Closing an energy window from both sides: 9 electrons in 8 orbitals of Si₃⁺ as a straight chain with spacing 2.15 Å

Si₃⁺, as a straight chain with spacing 2.15 Å. We keep 9 electrons in 8 localized ROHF/def2-SVP orbitals of the doublet, and freeze the other 32. Filled in the mean field: 1 = σ(Si1–Si2), 2 = σ(Si2–Si3), 3 = s(Si3), 4 = π(Si1–Si2–Si3). Half filled: 5 = π′(Si1–Si2–Si3). Empty: 6 = π*(Si2–Si3), 7 = σ*(Si1–Si2), 8 = σ*(Si2–Si3).

H = Σ h_pq E_pq + ½ Σ (pq|rs)(E_pq E_rs − δ_qr E_ps), where E_pq = a_p†a_q + b_p†b_q, and a and b annihilate up and down electrons. Our bounds are for this finite model, defined by these rounded integrals, with h_pq = h_qp, (pq|rs) = (qp|rs) = (rs|pq) and all others zero. Repulsion integrals under 10 were replaced by their mean field. All energies are in millihartree.
h11 = −3000, h22 = −3264, h33 = −2568, h44 = −2563, h55 = −2598, h66 = −2403, h77 = −2113, h88 = −2438, h12 = −59, h13 = 27, h17 = 267, h18 = −39, h23 = −151, h27 = −50, h28 = −124, h37 = −4, h38 = 243, h46 = −64, h78 = 104
(11|11) = 504, (11|22) = 262, (11|33) = 150, (11|44) = 304, (11|55) = 310, (11|66) = 204, (11|77) = 398, (11|88) = 240, (22|22) = 504, (22|33) = 281, (22|44) = 304, (22|55) = 310, (22|66) = 305, (22|77) = 240, (22|88) = 398, (33|33) = 445, (33|44) = 202, (33|55) = 199, (33|66) = 342, (33|77) = 141, (33|88) = 325, (44|44) = 283, (44|55) = 265, (44|66) = 240, (44|77) = 266, (44|88) = 266, (55|55) = 295, (55|66) = 226, (55|77) = 270, (55|88) = 270, (66|66) = 327, (66|77) = 183, (66|88) = 308, (77|77) = 368, (77|88) = 215, (88|88) = 368
(14|14) = 34, (15|15) = 35, (16|16) = 13, (17|17) = 71, (18|18) = 15, (24|24) = 34, (25|25) = 35, (26|26) = 11, (27|27) = 15, (28|28) = 71, (34|34) = 10, (36|36) = 65, (38|38) = 43, (45|45) = 12, (46|46) = 52, (47|47) = 12, (48|48) = 12, (57|57) = 13, (58|58) = 13, (68|68) = 21
(11|13) = 12, (11|17) = −25, (11|18) = −47, (11|27) = −27, (11|28) = 52, (11|37) = 16, (11|38) = −31, (11|46) = 73, (11|78) = 13, (22|13) = −13, (22|17) = −52, (22|18) = 27, (22|23) = 21, (22|27) = 47, (22|28) = 25, (22|38) = −61, (22|78) = 13, (33|17) = −19, (33|18) = 23, (33|27) = 21, (33|28) = −60, (33|37) = −28, (33|38) = 26, (33|46) = −73, (44|17) = −31, (44|28) = 31, (44|38) = −33, (44|46) = 30, (55|17) = −36, (55|28) = 36, (55|38) = −34, (55|46) = 28, (66|17) = −31, (66|18) = 16, (66|23) = 13, (66|27) = 16, (66|28) = −29, (66|37) = −15, (66|38) = −16, (66|46) = −45, (77|18) = −28, (77|27) = −22, (77|28) = 43, (77|37) = 15, (77|38) = −26, (77|46) = 56, (88|13) = −10, (88|17) = −43, (88|18) = 22, (88|23) = 14, (88|27) = 28, (88|37) = −11, (88|38) = −29, (88|46) = −21
(12|17) = −14, (12|28) = 14, (14|16) = 20, (14|24) = 13, (14|67) = −10, (15|25) = 14, (16|24) = 12, (17|28) = −16, (17|46) = −11, (18|46) = −12, (23|28) = −14, (23|38) = −16, (24|36) = −19, (24|68) = 20, (26|36) = 10, (26|48) = 10, (27|46) = −13, (28|46) = 42, (34|36) = −24, (36|68) = −15, (37|46) = 10

We want a narrow window on the energy E of the lowest doublet. Is the lower bound or the trial state more at fault? The variational 2-RDM (two-electron reduced density matrix) lower bound, or bootstrap, is a semidefinite program. Its unknowns are the one- and two-body moments (expectation values), and it minimizes ⟨H⟩ under conditions that the true state meets. The moments that it finds, the minimizer, need not be those of any state. They can be taken real, and averaged over spin rotations and the changes of orbitals' signs that leave H unchanged. For an open shell, averaging over rotations makes the program smaller but the bound weaker. We start with the sum rules ⟨N⟩ = 9, ⟨E_pq N⟩ = 9⟨E_pq⟩ and ⟨S²⟩ = ¾, and with ⟨O†O⟩ ≥ 0 for every O that removes two electrons (the P condition), adds two (Q) or moves one (G). At each step we try further conditions, going on to larger ones, up to a limit, if none gains much. We shortlist them by their results, and from that list keep the cheapest that gains at least half as much as the best. We then try some larger trial states, and take the smallest that would gain more than that condition did. As if full CI were out of reach, we allow at most 1999 coefficients.

For orbital 1, say, α1 = a1†a1, β1 = b1†b1, α1′ = 1 − α1, n1 = E11, m1 = 2 − n1, q1 = n1 − 1, S1 is its spin, and z1, s1 and d1 project on zero, single and double occupation. A configuration lists the number of electrons in each orbital. The upper bound comes from a cheap configuration-interaction (CI) trial state, here CI in the configurations 22221000, 22021200, 21211101, 22201200, 02221020, 20221002, 22021002 and 21211110, at −15737.262. Its main configurations, with their weights rounded down, are 22221000 96.7%, 22021200 0.99%, 22201200 0.94%, 21211101 0.58%, 02221020 0.26%, 20221002 0.24%. We start from the minimizer's likeliest configuration, and add others, now and later, in order of their gains in perturbation theory. Numbers are computed in floating point unless they are called proved. Proved bounds are rounded outwards. Unproved energies and gains can be off by 1 in their last digit, as we round them so that they add up. Working uses the printed numbers, an expectation value given without working uses the unrounded moments, and a 0 may be a small number rounded.

Step 1. P, Q and G give −15755.282, which leaves a gap of 18.020. We show a few of the moments, rounded, in units of 10⁻⁴. We mostly pick ones that differ a lot from the trial state's, or that a test below depends on.
moment | meaning | trial state | minimizer
d8 | σ*(Si2–Si3) doubly occupied | 34 | 112
q5 | excess electrons in π′(Si1–Si2–Si3) | 0 | 1855
s5 | π′(Si1–Si2–Si3) singly occupied | 10000 | 8112
m3m4 | holes in s(Si3) times holes in π(Si1–Si2–Si3) | 0 | 776
S5·S8 | spin correlation of π′(Si1–Si2–Si3) and σ*(Si2–Si3) | −1 | 62
E64 | an electron from π(Si1–Si2–Si3) to π*(Si2–Si3) | 0 | −1009
E43² | a pair from s(Si3) to π(Si1–Si2–Si3) | 194 | 310
Against the trial state, the minimizer changes the terms of H that move no electrons by +34.73. Among the others, it saves most on moving an electron from π(Si1–Si2–Si3) to π*(Si2–Si3) (−7.00), then an electron from σ(Si2–Si3) to s(Si3) (−5.50), then two electrons from σ(Si2–Si3) and π(Si1–Si2–Si3) to π*(Si2–Si3) and σ*(Si2–Si3) (−4.76).

Erdahl's T1 condition is ⟨O†O + OO†⟩ ≥ 0 for any sum O of products of three annihilators. The three-body terms cancel. T2 is like T1, but for products of a creator followed by two annihilators. The negative eigenvalues of the whole T1 matrix, over spin orbitals, add up to −3917 in those units, with most weight on products of the orbitals 346 (9%), 446 (7%), 246 (6%) and 238 (5%). Those of T2 add up to −15278, led by 6†46 (4%), 4†36 (4%), 8†46 (3%) and 6†28 (2%).

To find the numbered tests, we scan thousands of simple inequalities at the minimizer, and pick a few that it breaks, favouring short ones with a large estimated gain.

(1) The spin of π′(Si1–Si2–Si3) can couple to σ*(Si2–Si3) only while that holds one electron, and S5·S8 is −¾ in a singlet and ¼ in a triplet. So S5·S8 ≤ ¼ s8.
⟨¼ s8 − S5·S8⟩ = ¼(87) − 62 ≈ −40, which is impossible. The trial state gives 15.2.

(2) An orbital that is empty or doubly occupied acts as a spin ½ (Anderson's pseudospin), which adding a pair flips. W = ¼[(n3 − 1)(n4 − 1) + (E34² + E43²)] is a product of the pseudospins of s(Si3) and π(Si1–Si2–Si3). It is ¼ or −¾ if neither is singly occupied, and otherwise 0. So W ≤ ¼(1 − s4).
⟨¼(1 − s4) − W⟩ = ⟨¼ m3 + ½ z4 − ¼ m3m4 − ½ E43²⟩ = ¼(636) + ½(229) − ¼(776) − ½(310) = −75.5, which is impossible. The trial state gives 5.2.

T2′ extends T2 by letting each of its two squares add its own single annihilators, on any of the same orbitals, to O. Braces limit O to some orbitals. Three sets in braces give the orbitals for each of O's three factors. We can ask that a few orbitals have a positive reduced density matrix, with only the electron numbers and spins that the other orbitals can complete. Its higher moments are new unknowns, shared with any other condition on those orbitals.
A condition's cost is its number of Lagrange multipliers: one for an equation or inequality, and r(r + 1)/2 for each spin block with r rows, which makes 6304 for P, Q and G. Its least eigenvalue is that of its matrix at the current minimizer, in the moments' units, with a row for each distinct product of operators. Its gain is the rise in the bound when we add it and solve again. A density matrix has a row for each allowed state. Higher moments are chosen to make the least eigenvalue as large as possible, even where kept conditions share them.
To search for good orbitals for a type of condition, we estimate the gains of many choices, solve with up to three of the most promising, and list the best. Other candidates may just take the orbitals of a numbered test. In all we solve with 9 conditions, and list 6.
condition | cost | least eigenvalue | gain
density matrix of {3,4} | 15 | −38 | 0.078
density matrix of {5,8} | 15 | −20 | 0.076
(2) for every choice of orbitals | 56 | – | 0.063
T2′ on {4,6} | 81 | −48 | 0.112
T2′ on {6,8}†{6}{2,4} | 146 | −60 | 0.261
T1 on {3,4,6,8} | 220 | −174 | 1.546
We keep T1 on {3,4,6,8}, and the gap falls to 16.474.

We can also lower the upper bound. The trial state has 16 coefficients, one for each spin-adapted configuration, and we try some with more.
trial state | coefficients | fall in energy
the same CI with 22111110 and 12211101 added | 26 | 1.382
the same CI with 22111110, 12211101, 21201201, 22211100, 11221011, 12211110, 21121002 and 20201202 added | 43 | 3.520
CI with at most one singly occupied orbital | 280 | −5.116
multireference CISD (up to two electrons moved from 22221000, 22021200 or 22201200) | 618 | 5.898
We move to the same CI with 22111110, 12211101, 21201201, 22211100, 11221011, 12211110, 21121002 and 20201202 added, at −15740.782, and the gap falls to 12.954.

Step 2.
moment | meaning | trial state | minimizer
d8 | σ*(Si2–Si3) doubly occupied | 38 | 108
q5 | excess electrons in π′(Si1–Si2–Si3) | 0 | 1587
s5 | π′(Si1–Si2–Si3) singly occupied | 10000 | 8329
S4·S5 | spin correlation of π(Si1–Si2–Si3) and π′(Si1–Si2–Si3) | 4 | 83
E32 | an electron from σ(Si2–Si3) to s(Si3) | 29 | 254

The negative eigenvalues of T1 add up to −3263, led by 248 (10%), 238 (7%), 147 (7%) and 167 (5%). Those of T2 add up to −13566, led by 6†46 (4%), 4†36 (3%), 6†28 (3%) and 6†48 (2%).

(3) W = S2·S8 − S4·S8 vanishes unless σ*(Si2–Si3) has an unpaired electron. If only orbital 2 has one too, W ≥ −¾, and if only 4 has, W ≥ −¼. If both have, W is 0 in the quartet and ±½√3 in the doublets. So, rounding down, W ≥ −⅞ s8.
⟨⅞ s8 + S2·S8 − S4·S8⟩ = ⅞(88) + (−71) − 60 = −54, which is impossible. The trial state gives 6.9.

(4) While π′(Si1–Si2–Si3) holds one electron, the other orbitals have spin 0 or 1, to make ½ in all. Then S5·S = ½(S² + S5² − (S − S5)²) is ¾ or −¼. So S5·S ≤ ¾ s5.
⟨S5·S⟩ = ⟨¾ s5 + S1·S5 + S2·S5 + S3·S5 + S4·S5 + S5·S6 + S5·S7 + S5·S8⟩ = ¾(8329) + 23 + 69 + (−3) + 83 + (−3) + 24 + 35 ≈ 6475
⟨¾ s5 − S5·S⟩ = ¾(8329) − 6475 ≈ −228, which is impossible. The trial state gives 0.4.

We solve with 11 conditions, and list 8.
condition | cost | least eigenvalue | gain
(4) alone | 1 | – | 0.527
(3) alone | 1 | – | 0.172
(4) for every choice of orbitals | 8 | – | 0.670
T2′ on {6,8}†{6}{2,4} | 146 | −66 | 0.183
(3) for every choice of orbitals | 336 | – | 0.403
T2′ on {2,3,8} | 606 | −33 | 0.832
T2 on {5,6,8}†{6,8}{2,3,4} | 837 | −73 | 0.962
T2′ on {6,8}†{2,3,4}{2,6,8} | 1126 | −71 | 0.820
We keep (4) alone, and the gap falls to 12.427.

trial state | coefficients | fall in energy
the same CI with 22111101, 22201002, 22201020 and 02221002 added | 51 | 0.695
multireference CISD (up to two electrons moved from 22221000 or 22201200) | 470 | 2.071
multireference CISD (up to two electrons moved from 22221000, 22201200 or 22021200) | 618 | 2.378
CISDTQ (up to four electrons moved from 22221000) | 1835 | 2.653
We move to the same CI with 22111101, 22201002, 22201020 and 02221002 added, at −15741.477, and the gap falls to 11.732.

Step 3.
moment | meaning | trial state | minimizer
d6 | π*(Si2–Si3) doubly occupied | 223 | 359
q5 | excess electrons in π′(Si1–Si2–Si3) | 0 | 1449
s5 | π′(Si1–Si2–Si3) singly occupied | 10000 | 8517
S4·S8 | spin correlation of π(Si1–Si2–Si3) and σ*(Si2–Si3) | 18 | 61
E32 | an electron from σ(Si2–Si3) to s(Si3) | 51 | 246
Against the trial state, the minimizer changes the terms of H that move no electrons by +25.90. Among the others, it saves most on moving an electron from σ(Si2–Si3) to s(Si3) (−4.61), then an electron from π(Si1–Si2–Si3) to π*(Si2–Si3) (−4.55), then a pair from σ(Si2–Si3) to σ*(Si2–Si3) (−3.12).

The negative eigenvalues of T1 add up to −3070, led by 248 (9%), 147 (7%), 238 (6%) and 167 (4%). Those of T2 add up to −12859, led by 6†56 (3%), 6†46 (3%), 4†36 (3%) and 6†48 (2%).

(5) The spin of π*(Si2–Si3) can't pair fully with π(Si1–Si2–Si3) and π′(Si1–Si2–Si3) at once. They have spin j ≤ 1, and its product with a spin ½ is at least −(j + 1)/2. So S6·(S4 + S5) ≥ −s6.
⟨s6 + S4·S6 + S5·S6⟩ = 222 + (−181) + (−264) = −223, which is impossible. The trial state gives 44. Mixing in 223/267 ≈ 84% of the trial state would repair it, so alone it can close at most that much of the gap.

(6) The spin of π(Si1–Si2–Si3) can couple to σ*(Si2–Si3) only while that holds one electron. So S4·S8 ≤ ¼ s8.
⟨¼ s8 − S4·S8⟩ = ¼(84) − 61 = −40, which is impossible. The trial state gives 6.6.

Three-positivity is ⟨O†O⟩ ≥ 0 for every O with terms of degree one and three, with the three-body moments as new unknowns.
We solve with 12 conditions, and list 8.
condition | cost | least eigenvalue | gain
(5) alone | 1 | – | 0.170
(6) alone | 1 | – | 0.185
density matrix of {4,5,6} | 105 | −7.8 | 0.403
T2 on {5,6,8}†{6,8}{2,3,4} | 837 | −70 | 0.772
T1 on {2,3,4,6,8} | 875 | −59 | 1.667
density matrix of {2,3,6,8} | 944 | −1.6 | 2.270
three-positivity on {2,3,8} | 1094 | −34 | 1.120
T2 on {3,4,6,8}†{6,8}{2,3,4} | 1476 | −97 | 0.992
We keep T1 on {2,3,4,6,8}, and the gap falls to 10.065.

trial state | coefficients | fall in energy
CI with a fixed number of electrons in each group of orbitals (2 in {1,7}, 2 in {2,8}, 2 in {3,6}, 3 in {4,5}) | 152 | −16.242
multireference CISD (up to two electrons moved from 22221000 or 22201200) | 470 | 1.376
CISDT (up to three electrons moved from 22221000) | 984 | 1.396
CI with at most three singly occupied orbitals | 1400 | −7.912
The condition gained more, so the trial state stays.

Step 4.
moment | meaning | trial state | minimizer
d8 | σ*(Si2–Si3) doubly occupied | 39 | 95
q5 | excess electrons in π′(Si1–Si2–Si3) | 0 | 998
s5 | π′(Si1–Si2–Si3) singly occupied | 10000 | 8969
S5·S8 | spin correlation of π′(Si1–Si2–Si3) and σ*(Si2–Si3) | −1 | 66
E64 | an electron from π(Si1–Si2–Si3) to π*(Si2–Si3) | −754 | −1002

The negative eigenvalues of T1 add up to −2179, led by 147 (9%), 258 (6%), 167 (6%) and 127 (5%). Those of T2 add up to −9629, led by 6†56 (5%), 6†46 (2%), 7†47 (2%) and 3†17 (2%).

(7) X = α2′ + α5 + β8 − β2′ − α8 takes integer values, so X(X − 1) ≥ 0.
⟨½X(X − 1)⟩ = ⟨β2′ + α8 − α2′β2′ + α2′α5 − β2′α5 − α2′α8 + β2′α8 + α2′β8 − β2′β8 − α5α8 + α5β8 − α8β8⟩ = 149 + 153 − 57 + 61 − 104 − 113 + 64 + 64 − 113 − 99 + 55 − 95 = −35, which is impossible. The trial state gives 26.2. So alone it can close at most 35/61.2 ≈ 57% of the gap.

We solve with 11 conditions, and list 7.
condition | cost | least eigenvalue | gain
(7) alone | 1 | – | 0.083
(7) for every choice of orbitals | 168 | – | 0.083
T2′ on {2,3,8}†{3,8}{2,3,8} | 510 | −25 | 0.459
density matrix of {2,3,7,8} | 944 | −0.71 | 1.440
density matrix of {2,3,6,8} | 944 | −0.70 | 1.218
three-positivity on {2,3,8} | 1094 | −20 | 0.520
T2 on {2,3,8}†{2,7,8}{3,5,8} | 1626 | −76 | 0.791
We keep the density matrix of {2,3,7,8}, and the gap falls to 8.625.

trial state | coefficients | fall in energy
the same CI with 22101201, 12201201, 20221020, 22121010, 02221200, 20221200, 21021201 and 02201220 added | 63 | 0.680
multireference CISD (up to two electrons moved from 22221000, 22201200 or 22021200) | 618 | 1.683
CISDT (up to three electrons moved from 22221000) | 984 | 1.396
CISDTQ (up to four electrons moved from 22221000) | 1835 | 1.958
We move to multireference CISD (up to two electrons moved from 22221000, 22201200 or 22021200), at −15743.160, and the gap falls to 6.942.

We stop here, at our limit of four steps.

These four additions cost 2040. Leaving out each addition in turn would lose 0.000, 0.305, 0.888 and 1.440. So T1 on {3,4,6,8} could now be dropped. For comparison, with the last trial state, P, Q and G would leave 4.703 with all of T1 at a cost of 15792, or 0.663 with all of T2′ at a cost of 164856.

For the member of the multiplet with Sz = S, which S₊ annihilates, instead of the average over rotations, P, Q and G alone would cost 18200 and leave an energy gap of 8.666.

For the conditions that we kept, the Lagrange multipliers write H as a constant plus terms with nonnegative expectation values (a sum-of-squares certificate, too long to print). Rounding them and the trial state, checking in exact arithmetic and rounding the result outwards proves −15750.103 ≤ E ≤ −15743.160.
Evaluating the certificate in the trial state shows where the remaining gap is, rounded so as to add up: 0.619 in P, 1.370 in Q, 3.587 in G, 0.003 in (4), 0.897 in T1 on {2,3,4,6,8} and 0.466 in the density matrix of {2,3,7,8}. The other condition has under 0.001. Full CI, which is affordable here, gives −15743.449, so 0.289 of the gap is the trial state's own error.